Rabi model: bounds on ⟨a†a⟩

A doublet (σz = ±1, σ₊ = σ₋† = |↑⟩⟨↓|) couples to an untruncated oscillator a. In units of a's quantum,
H = a†a + 1.5σz + 0.2(a + a†)(σ₊ + σ₋).
Enclose ⟨a†a⟩ in the lowest of the states that H connects to |0,↓⟩ (no quanta).

Bounds are rounded outwards (lower ones down, upper ones up), and pivots are rounded down. Widths come from the printed numbers.

aσ₊ annihilates |0,↓⟩, and a†σ₊ and a†σ₋ alternately generate |0,↓⟩, |1,↑⟩, |2,↓⟩, |3,↑⟩, |4,↓⟩, …. In this chain d(n) = ⟨n|H|n⟩ and β(n) = ⟨n−1|H|n⟩², counting sites from 0.
|2j,↓⟩: d(2j) = 2j − 1.5, β(2j) = 0.04(2j).
|2j+1,↑⟩: d(2j+1) = (2j+1) + 1.5 = 2j + 2.5, β(2j+1) = 0.04(2j+1).
Thus d = −1.5, 2.5, 0.5, 4.5, 2.5, 6.5, 4.5, 8.5, … and β = 0, 0.04, 0.08, 0.12, 0.16, 0.2, 0.24, 0.28, ….

The lowest state is a trial state for H + εa†a, whose lowest level therefore obeys E(ε) ≤ E(0) + ε⟨a†a⟩. So E(0) is needed from above, and E(±ε) from below. The state ψ = (20, −1) has Σψ² = 401 and Σdψ² = −600 + 2.5 = −597.5, and the links subtract 2(20√0.04) ≥ 8, so ⟨H⟩ ≤ (−597.5 − 8)/401 ≤ −1.5099. Its own value of a†a, (1)/401 ≈ 0.00249, is no bound.

For ε = 0.05, d(2j) = 2.1j − 1.5 and d(2j+1) = 2.1j + 2.55. For any weight q > 0, a link can lower the energy by at most qψ(n)² + (β/q)ψ(n−1)², by a completed square. So H ≥ diag R, with R(n) = d(n) − q(n) − β(n+1)/q(n+1) and q(0) = 0. The weights q(2j) = 0.8(2j) and q(2j+1) = 0.8(2j+1) give
R(2j) = 2.1j − 1.5 − 0.8(2j) − 0.05 = 0.5j − 1.55,
R(2j+1) = 2.1j + 2.55 − 0.8(2j+1) − 0.05 = 0.5j + 1.7.
Beyond site 3, R(n) ≥ R(4) = −0.55 ≥ x = −1.5101, so there the pivots of H − x, eliminated inwards by p(n) = d(n) − x − β(n+1)/p(n+1), are at least q(n). From q(4) = 3.2, rounding down:
p(3): 6.1601 − 0.16/3.2 → 6.1101
p(2): 2.1101 − 0.12/6.1101 → 2.0904
p(1): 4.0601 − 0.08/2.0904 → 4.0218
p(0): 0.0101 − 0.04/4.0218 → 0.0001
All are positive, so E(0.05) ≥ −1.5101.

For ε = −0.05, d(2j) = 1.9j − 1.5 and d(2j+1) = 1.9j + 2.45. The same q gives R(2j) = 0.3j − 1.55 and R(2j+1) = 0.3j + 1.6. Beyond site 3, R(n) ≥ R(4) = −0.95 ≥ x = −1.5104, and from q(4) = 3.2:
p(3): 5.8604 − 0.16/3.2 → 5.8104
p(2): 1.9104 − 0.12/5.8104 → 1.8897
p(1): 3.9604 − 0.08/1.8897 → 3.918
p(0): 0.0104 − 0.04/3.918 → 0.0001
So E(−0.05) ≥ −1.5104.

Hence ⟨a†a⟩ ≥ (−1.5101 + 1.5099)/0.05 = −0.004 (which is trivial) and ⟨a†a⟩ ≤ (−1.5099 + 1.5104)/0.05 = 0.01. With more digits in the energies, and ⟨a†a⟩ ≈ 0.00263 as the scale:
last site kept | ε | lower | upper | width/⟨a†a⟩
1 | ±0.1 | 0.0012 | 0.0039 | 1.0
1 | ±0.01 | −0.011 | 0.016 | 10
1 | ±0.001 | −0.13 | 0.13 | 99
3 | ±0.1 | 0.00255 | 0.00272 | 0.065
3 | ±0.01 | 0.002625 | 0.002644 | 0.0072
3 | ±0.001 | 0.002624 | 0.002644 | 0.0076
5 | ±0.1 | 0.00255 | 0.00272 | 0.065
5 | ±0.01 | 0.002626 | 0.002643 | 0.0065
5 | ±0.001 | 0.0026334 | 0.0026353 | 7.2e-4

The curvature −E″(0) ≈ 0.0016 adds about 0.0016|ε| to the width at small ε, while errors in the energies are divided by |ε|. From the row with last site 5 and ε = ±0.001, 0.0026334 ≤ ⟨a†a⟩ ≤ 0.0026353.